Raising a lower bound a few operators at a time: one C–O σ bond and one lone pair of [O=CHO···CH₃···SH]⁻ with C1 1.65 Å from O5 and 2.50 Å from S

The reacting complex [O=CHO···CH₃···SH]⁻, with C1 1.65 Å from O5 and 2.50 Å from S, in a straight line. We keep 4 electrons in 3 atom-centred combinations of RHF/6-31G* orbitals, and freeze the other 46. They are 1 = p(C1→O5), 2 = sp(O5→C1), 3 = p(S).

Let a_p and b_p remove an up and a down electron from orbital p, and E_pq = a_p†a_q + b_p†b_q. Then H = Σ h_pq E_pq + ½ Σ (pq|rs) (E_pq E_rs − δ_qr E_ps) is defined by these rounded integrals, with h_pq = h_qp and (pq|rs) = (qp|rs) = (rs|pq). Any others are set to zero. That can drop small repulsion integrals, apart from their mean field, which we add to h. With that and the rounding, this H is only a model of the active space. Energies are in millihartree.
h11 = −1035, h22 = −1600, h33 = −847, h12 = −309, h13 = 61, h23 = −16
(11|11) = 676, (11|22) = 429, (11|33) = 220, (22|22) = 950, (22|33) = 141, (33|33) = 459
(12|12) = 14, (13|13) = 4
(11|12) = 7, (11|13) = 20, (11|23) = 2, (22|12) = 15, (22|13) = 17, (22|23) = −6, (33|12) = −8, (33|13) = −3, (33|23) = −3
(12|13) = 2

E₀ is the lowest energy of this finite-basis H for 4 electrons with total spin 0. ⟨H⟩ is linear in the moments γ_pq = ⟨E_pq⟩ and Γ(pq|rs) = ⟨E_pq E_rs⟩ − δ_qr γ_ps, the spin-free one- and two-electron reduced density matrices (RDMs). As H is real, we can take the state to be real, with γ_pq = γ_qp and Γ(pq|rs) = Γ(rs|pq) = Γ(qp|sr). Minimizing ⟨H⟩ over all values of the moments that meet a chosen set of necessary conditions is a semidefinite program, and gives a lower bound (the variational 2-RDM method, or bootstrap).

Our operators are the excitations E_pq, the triplet excitations M_pq = √6 b_p†a_q, the singlet pairs S_pq = b_q a_p + b_p a_q, the triplet pairs T_pq = √6 a_q a_p, the hole pairs S† and T†, and c_p = √2 a_p and c†. The square roots only clear fractions. Averaging a state over all directions of its spin leaves γ and Γ unchanged, so we always do so, for trial states too. Then γ and Γ determine the averages of our operators' products. Normal ordering gives
⟨E_pq†E_rs⟩ = δ_pr γ_qs + Γ(qp|rs)
⟨M_pq†M_rs⟩ = 3δ_pr γ_qs − Γ(qp|rs) − 2Γ(qs|rp)
⟨S_pq†S_rs⟩ = Γ(pr|qs) + Γ(ps|qr)
For holes, add 2δ_pq w_rs + 2δ_rs w_pq − δ_ps w_rq − δ_rq w_ps to each Γ(pq|rs), where w = δ − γ.

The N-representability conditions that we impose are:
- Sum rules, two for the number of electrons and one for the total spin: R = Σ γ_pp − 4, R_pq = Σ_r Γ(pq|rr) − 3γ_pq and V_pq = Σ_r Γ(pr|rq) are zero.
- Box bounds: 0 ≤ γ_pp ≤ 2, 0 ≤ Γ(pp|qq) ≤ 4, and any other γ is within ±1 and Γ within ±2.
- ⟨A†A⟩ ≥ 0 for each single operator A above.
- The square O†O has ⟨O†O⟩ ≥ 0 for every real combination O of the operators in a chosen basis, so that their moment matrix ⟨A†B⟩ is positive semidefinite. It has a block for each type of operator, and the constant 1 counts as type E. Complete blocks give the P (S, T), Q (S†, T†) and G (E, M) conditions. With only two holes, Q alone would already be exact.

This H is small enough to diagonalize, so we do that first. To make a trial state, we take the main kets of the exact lowest state, and optimize and round their amplitudes. This trial state, which we don't normalize, gives an upper bound. In its kets, pq creates the singlet pair a_p†b_q† + a_q†b_p†, and pp creates a_p†b_p†.
ψ = 500|22 33⟩ + 315|12 33⟩ − 140|13 22⟩ + 122|11 33⟩ + 79|11 23⟩ + 24|11 22⟩
Its energy is U ≈ −3360.152, and its correlation energy, counted from the determinant of its most occupied natural orbitals, is 11.2. The orbitals hold 0.57, 1.53 and 1.90 electrons. By the gap we mean U minus the lower bound, and by a gain or loss a rise or fall of the lower bound. We also solve with complete blocks beforehand, and use that bound and E₀ to judge our progress and decide when to stop.

We start with an empty basis. The bound is then −3953.

At each step we look for single operators or small groups that would rule out the current minimizer, and shortlist them, mainly by cheap estimates that use ψ. We try each candidate by solving again, and keep the one that raises the bound most per operator. Those that we show or work through are picked afterwards: the winner, and a sample that favours large gains and violations. Choices are made before rounding, and ties or very near ties are broken arbitrarily. Gains, losses and computed bounds follow from the rounded gaps, so a very small gain or loss shows as zero. Moments, matrix entries, weights and other diagnostics are each rounded from unrounded values, so they can disagree in the last digits, or show as zero when small. Numbers are computed in floating point unless they are called proved. Proved bounds are rounded outwards, and the windows between them come from the printed numbers, as do percentages. By the minimizer we mean the optimal moments, taken near their analytic centre if they aren't unique.

The dual solution is a certificate: it writes ⟨H⟩ as the bound plus nonnegative terms, such as weighted squares. A term's slack is its value in ψ, so the slacks add up to the gap and show where the bound, or ψ, falls short. In a tight certificate, an operator's square can therefore have a large weight only if the operator nearly annihilates ψ. A certificate's split into squares isn't unique, so squares that we quote in different places can come from different splits. In tables, O combines the new operators, and perhaps some already in the basis, so that its square has a negative average at the minimizer.

Step 1. The gap is 593. We try 22 candidates, and show 10.
Terms with most slack, taking at most one from each block: 528(1 − γ12) has 104; 46(2 + Γ(11|13)) has 87; 104(1 + γ13) has 64.
The off-diagonal moments that lower the minimizer's energy most, relative to ψ, are γ12 = 1 (0.80 in ψ; coefficient −618 in ⟨H⟩, counting every term with this moment), Γ(11|13) = −2 (−0.11 in ψ; coefficient 40 in ⟨H⟩) and γ13 = −1 (−0.38 in ψ; coefficient 122 in ⟨H⟩).
add | O | ⟨O†O⟩ | in ψ | gain
1, E21 | E21 − 0.6 | −0.84 | 0.25 | 106
E11, E12 | E11 − 0.7 E12 | −3.2 | 0.17 | 47
E11, E13 | E11 + 0.7 E13 | −3.2 | 0.73 | 130
M11, M31 | M11 − M31 | −12 | 0.8 | 92
M21, M22 | M21 − M22 | −12 | 0.6 | 32
M31, M33 | M31 + M33 | −12 | 0.3 | 86
S11, S13 | S11 + S13 | −8.0 | 0.40 | 92
T13, T23 | T13 − 0.4 T23 | −1.4 | 0.16 | 171
c1, c2, c3 | c1 − 0.5 c2 + 0.5 c3 | −1.5 | 0.14 | 173
c1†, c2† | c2† + 0.4 c1† | −0.48 | 0.053 | 171
We keep T13 and T23. The operator T23 − 1.8 T13 takes an electron from the antibonding combination of sp(O5→C1) and p(C1→O5), φ2 − 1.8φ1 (where φ_p is orbital p), which holds only 0.11 electrons. So its square averages to only 0.16 in ψ, against 4.3 for T23 alone. The new certificate has T23 in the square of T13 − 0.68 T23, with weight 130.

Step 2. The gap is 422. We try 22 candidates.
Terms with most slack: 46(2 + Γ(11|13)) has 87; 104(1 + γ13) has 64; 40(2 + Γ(13|22)) has 53.
Off the diagonal, the energy is lowered most by γ12 = 0.93 (0.80 in ψ; coefficient −618 in ⟨H⟩), Γ(11|13) = −2 (−0.11 in ψ; coefficient 40 in ⟨H⟩) and γ13 = −1 (−0.38 in ψ; coefficient 122 in ⟨H⟩).
As a check, we then solve for each operator not yet in block T, with these gains: T12 → 147.
The best of these is also the best of our candidates. We keep T12, which takes a triplet pair from p(C1→O5) and sp(O5→C1). To see why T12 and T23 go together, note that T12|13 22⟩ = −T23|22 33⟩. These kets have amplitudes −140 and 500 in ψ, so they cancel in T12 − 0.28 T23. Its square averages to 0.0037 in ψ, against 0.31 for T12 alone. The new certificate has T12 in the square of T12 − 0.32 T23 − 0.03 T13, with weight 115.

Step 3. The gap is 274.6. We try 22 candidates, and show 12.
Terms with most slack: 40(2 − Γ(13|33)) has 95; 14(2 + Γ(12|12)) has 31.
(a) The minimizer has Γ(13|33) = 2 (−0.37 in ψ; coefficient −6 in ⟨H⟩), γ11 = 0.69, γ13 = −0.45, γ33 = 1.85, Γ(11|33) = 1.22, Γ(13|31) = −0.38 and Γ(33|33) = 1.69. For O = M31 + M33,
⟨O†O⟩ = [3γ11 − 2Γ(11|33) − Γ(13|31)] + [3γ33 − 3Γ(33|33)] + 2[3γ13 − 3Γ(13|33)] = 0.01 + 0.48 − 14.70 = −14.21, against 0.3 in ψ.
Adding M31 and M33 would constrain Γ(13|33), whose box-bound term has slack 95. They gain 98.6.
(b) For O = S13 − 0.7 S33,
⟨O†O⟩ = [Γ(11|33) + Γ(13|31)] + 0.98Γ(33|33) − 2.8Γ(13|33) = 0.84 + 1.66 − 5.60 = −3.10, against 3.4 in ψ.
Adding S13 and S33 would constrain Γ(13|33), whose box-bound term has slack 95. They gain 45.9.
(c) The minimizer has Γ(13|33) = 2 (−0.37 in ψ; coefficient −6 in ⟨H⟩). For A = S13† and B = S33†,
⟨A†A⟩ = 2 − γ11 − γ33 + Γ(11|33) + Γ(13|31) = 0.31
⟨A†B⟩ = −2γ13 + 2Γ(13|33) = 4.90, ⟨B†B⟩ = 4 − 4γ33 + 2Γ(33|33) = 0
So O = A − B has ⟨O†O⟩ = −9.5, against 0.10 in ψ.
Adding S13† and S33† would constrain Γ(13|33), whose box-bound term has slack 95. They gain 98.9.
Gains from other candidates: E11 and E12 → 27.3; M11, M13 and M21 → 43.8; M11 and M21 → 31.7; M12 and M21 → 27.7; M13 and M33 → 62.4; M21, M22 and M32 → 47.0; M22 and M32 → 10.3; S11 and S12 → 31.5; S11† and S22† → 27.9.
We keep S13† and S33†.

Step 4. The gap is 175.7. We try 22 candidates, and show 12.
(a) The minimizer has Γ(12|22) = −1.40 (0.65 in ψ; coefficient 30 in ⟨H⟩) and Γ(12|13) = −2 (−0.15 in ψ; coefficient 4 in ⟨H⟩). For A = M21, B = M22 and C = M13,
⟨A†A⟩ = 3γ11 − 2Γ(11|22) − Γ(12|21) = 0
⟨A†B⟩ = 3γ12 − 3Γ(12|22) = 6.81, ⟨B†B⟩ = 3γ22 − 3Γ(22|22) = 1.69
⟨A†C⟩ = −3Γ(12|13) = 6, ⟨B†C⟩ = −2Γ(12|23) − Γ(13|22) = −4.86, ⟨C†C⟩ = 3γ33 − 2Γ(11|33) − Γ(13|31) = 3.66
So O = A − 0.9B − 0.7C has ⟨O†O⟩ = −24, against 1.4 in ψ.
Adding M13, M21 and M22 would constrain Γ(12|23) and Γ(12|13), whose box-bound terms have slack 9 + 7 = 16. They gain 48.7.
(b) The minimizer has Γ(12|22) = −1.40 (0.65 in ψ; coefficient 30 in ⟨H⟩). For A = S22† and B = S12†,
⟨A†A⟩ = 4 − 4γ22 + 2Γ(22|22) = 0
⟨A†B⟩ = −2γ12 + 2Γ(12|22) = −4.54, ⟨B†B⟩ = 2 − γ11 − γ22 + Γ(11|22) + Γ(12|21) = 1.13
So O = A + 0.9B has ⟨O†O⟩ = −7.3, against 0.20 in ψ.
Adding S12† and S22† would constrain Γ(12|31), whose box-bound term has slack 23. They gain 57.0, and separately they gain 20.8 and 0.0.
Gains from other candidates: E11 and E12 → 27.7; E11, E12 and E32 → 54.9; M11 and M21 → 31.7; M11 and M23 → 15.6; M12 and M21 → 27.7; M21, M22 and M31 → 66.2; S11 and S12 → 31.4; S11 and S22 → 27.4; S11† → 13.6; S12† → 20.8.
We keep S12† and S22†. The operator S12† + 2.2 S13† puts an electron into the combination of orbitals φ2 + 2.2φ3, which already holds 2.00 electrons. So its square averages to only 0.0004 in ψ, against 0.77 for S12† alone. The new certificate has S12† in the square of S22† + 0.88 S13† + 0.41 S12†, with weight 10, and its cross terms with S12† supply 16 of the coefficient 30 of Γ(12|22) in ⟨H⟩.

Step 5. The gap is 118.7. We try 22 candidates, and show 10.
Slack in each block or other part of the certificate, leaving out any that rounds to zero: box bounds 80, single operators 4, S† 20, T 15.
(a) The minimizer has Γ(22|23) = 2 (0.18 in ψ; coefficient −12 in ⟨H⟩), Γ(23|33) = −1.48 (0.21 in ψ; coefficient −6 in ⟨H⟩), γ22 = 1.41, γ23 = 0.26, γ33 = 1.88, Γ(22|22) = 0.83, Γ(22|33) = 2.59, Γ(23|32) = −1.30 and Γ(33|33) = 1.77. For O = M32 + 0.7 M22 − 0.7 M33,
⟨O†O⟩ = [3γ22 − 2Γ(22|33) − Γ(23|32)] + 0.49[3γ22 − 3Γ(22|22)] + 0.49[3γ33 − 3Γ(33|33)] − 4.2Γ(22|23) − 1.4[3γ23 − 3Γ(23|33)] + 0.98[Γ(22|33) + 2Γ(23|32)] = 0.35 + 0.85 + 0.16 − 8.40 − 7.31 − 0.01 = −14.36, against 0.3 in ψ.
Adding M22, M32 and M33 would constrain Γ(22|23), whose box-bound term has slack 11. They gain 10.4.
(b) The minimizer has Γ(12|12) = −2 (0.24 in ψ; coefficient 14 in ⟨H⟩). For A = M21 and B = M12,
⟨A†A⟩ = 3γ11 − 2Γ(11|22) − Γ(12|21) = 0.00
⟨A†B⟩ = −3Γ(12|12) = 6, ⟨B†B⟩ = 3γ22 − 2Γ(11|22) − Γ(12|21) = 2.13
So O = A − 0.8B has ⟨O†O⟩ = −8.2, against 3.4 in ψ.
Adding M12 and M21 would constrain Γ(12|12), whose box-bound term has slack 31. They gain 27.7.
(c) The minimizer has Γ(12|12) = −2 (0.24 in ψ; coefficient 14 in ⟨H⟩), γ11 = 0.70 and Γ(11|11) = 0.00. For O = S22† + 0.9 S11†,
⟨O†O⟩ = [4 − 4γ22 + 2Γ(22|22)] + 0.81[4 − 4γ11 + 2Γ(11|11)] + 3.6Γ(12|12) = 0.02 + 0.97 − 7.20 = −6.21, against 2.5 in ψ.
Adding S11† would constrain Γ(12|12) and Γ(13|13), whose box-bound terms have slack 31 + 8 = 39. It gains 60.6.
Gains from other candidates: E12 and E32 → 9.1; M11 and M31 → 9.5; M13 and M21 → 7.9; M13 and M31 → 7.8; M22 and M23 → 6.8; S11 and S22 → 27.4; S23† → 27.4.
We keep S11†, which puts a singlet pair into p(C1→O5). The operator S11† + 1.8 S12† puts an electron into the bonding combination of p(C1→O5) and sp(O5→C1), φ1 + 1.8φ2, which already holds 1.99 electrons. So its square averages to only 0.035 in ψ, against 1.9 for S11† alone. The new certificate has S11† in the square of S12† + 0.88 S11† + 0.47 S22† + 0.2 S13† + …, with weight 8.5, and its cross terms with S11† supply all of the coefficient 14 of Γ(12|12) in ⟨H⟩.

Step 6. The gap is 58.1. We try 22 candidates, and show 11.
Terms with most slack: the square of S22† + 0.15 S33† + 0.12 S12† + 0.08 S11† + … with weight 168 has 20; the square of T13 − 0.69 T23 + 0.07 T12 with weight 146 has 15; 6.0(2 − Γ(22|23)) has 11.
(a) The minimizer has Γ(23|33) = −1.51 (0.21 in ψ; coefficient −6 in ⟨H⟩), γ22 = 1.41, γ23 = 0.25, γ33 = 1.90, Γ(22|33) = 2.61, Γ(23|32) = −1.30 and Γ(33|33) = 1.80. For O = S23† + S33†,
⟨O†O⟩ = [2 − γ22 − γ33 + Γ(22|33) + Γ(23|32)] + [4 − 4γ33 + 2Γ(33|33)] + 2[2Γ(23|33) − 2γ23] = 0.00 + 0.00 − 7.04 = −7.04, against 0.02 in ψ.
Adding S23† gains 58.1.
(b) The minimizer has Γ(22|23) = 2 (0.18 in ψ; coefficient −12 in ⟨H⟩) and Γ(22|22) = 0.82. For O = E32 − 0.6 E22,
⟨O†O⟩ = [γ22 + Γ(23|32)] + 0.36[γ22 + Γ(22|22)] − 1.2Γ(22|23) = 0.11 + 0.80 − 2.40 = −1.49, against 0.87 in ψ.
Adding E22 and E32 gains 9.1.
(c) The minimizer has Γ(12|13) = −2 (−0.15 in ψ; coefficient 4 in ⟨H⟩), γ11 = 0.70, Γ(11|22) = 0.80, Γ(11|33) = 1.29, Γ(12|21) = 0.49 and Γ(13|31) = −0.49. For O = M31 − 0.8 M12,
⟨O†O⟩ = [3γ11 − 2Γ(11|33) − Γ(13|31)] + 0.64[3γ22 − 2Γ(11|22) − Γ(12|21)] + 4.8Γ(12|13) = 0.01 + 1.37 − 9.60 = −8.22, against 1.4 in ψ.
Adding M12 and M31 gains 7.9.
Gains from other candidates: E22, E23 and E33 → 10.0; E22, E32 and E33 → 9.5; M12 and M22 → 36.0; M13 and M21 → 7.8; M22 and M32 → 10.5; M22, M32 and M33 → 10.5; S11 and S23 → 7.9; S22 and S23 → 7.6.
We keep S23†, which puts a singlet pair into sp(O5→C1) and p(S). The operator S23† + 0.6 S13† puts an electron into the bonding combination of sp(O5→C1) and p(C1→O5), φ2 + 0.6φ1, which already holds 1.99 electrons. So its square averages to only 0.00019 in ψ, against 0.048 for S23† alone. The new certificate has S23† in the square of S23† + 0.31 S13† − 0.1 S12† + …, with weight 470, and its cross terms with S23† supply −295 of the coefficient −618 of γ12 in ⟨H⟩.

With 9 operators added, the bound is −3360.154 and the gap is 0.002. We stop here, because little is left to gain in this way.

Completing every block, which gives all of P, Q and G, would leave a gap of 0.002. Adding the T1 and T2 conditions as well, ⟨O†O + OO†⟩ ≥ 0 for every cubic O, would leave 0.002.

To see which of the first 5 choices still matter, we take each out of the final basis in turn:
operators | gain when added | loss if removed now
T13, T23 | 171 | 0.000
T12 | 147 | 0.000
S13†, S33† | 98.9 | 161.5
S12†, S22† | 57.0 | 141.4
S11† | 60.6 | 91.3

Call an orbital full if it holds over 1.5 electrons in ψ, empty if under 0.5, and otherwise half-full. This is what the bound loses when a whole class of operators is taken out of the basis, leaving aside the constant and any linear operators:
block | takes electrons from | puts them into | operators | loss
S† | – | half-full, half-full | 1 | 91.3
S† | – | full, half-full | 2 | 200.8
S† | – | full, full | 3 | 215.7
T | full, half-full | – | 2 | 0.000
T | full, full | – | 1 | 0.000

For a proof in whole numbers, we take the conditions that we chose, and leave out operators or split blocks wherever that loses little. We then search for whole numbers near their sum-of-squares certificate for 100⟨H⟩, by lattice reduction and simulated annealing, having found nothing good enough for 20⟨H⟩ or 40⟨H⟩. Each Gram matrix Z below is given by its lower triangle. It is positive semidefinite, since in Gaussian elimination every pivot is positive, and so Σ Z_AB ⟨A†B⟩ ≥ 0.

S23†: 47008
S22†: 850 40079
S33†: 1000 0 35104
S12†: −4750 15900 0 32558
S13†: 14750 0 −5750 1350 28908
S11†: 100 350 100 15500 −4600 10979
Pivots: 47008, 40064, 35083, 25699, 22888, 0.33

Sum rules: 56395 R + 18171 R11 − 31100 R12 + 12900 R13 − 7829 R22 − 2300 R23 − 25079 R33 − 6329 V11 − 29500 V12 + 9500 V13 − 24829 V22 − 2300 V23 − 22179 V33
Subtract the averages of all these from 100⟨H⟩. For example, these coefficients of 100⟨H⟩ split as follows:
γ12: −61800 = −155100 (S†) + 93300 (sum rules)
γ13: 12200 = 50900 (S†) − 38700 (sum rules)
γ23: −3200 = −10100 (S†) + 6900 (sum rules)
Γ(11|13): 4000 = −18400 (S†) + 22400 (sum rules)
Γ(12|12): 1400 = 1400 (S†)
Γ(12|21): 1400 = 32558 (S†) − 31158 (sum rules)
Γ(12|22): 3000 = 63600 (S†) − 60600 (sum rules)
Γ(12|33): −1600 = 29500 (S†) − 31100 (sum rules)
Γ(13|22): 3400 = −9500 (S†) + 12900 (sum rules)
Every moment cancels, and the remainder is −336016.
So E₀ ≥ −336016/100. The computed bound was −3360.154, so this shorter proof gives up 0.006.

With the trial state, we have proved −3360.160 ≤ E₀ ≤ −3360.151, a window of 0.009, or 0.080% of ψ's correlation energy. Our earlier diagonalization gave E₀ ≈ −3360.154, so the lower bound is off by 0.006 and the upper by 0.003.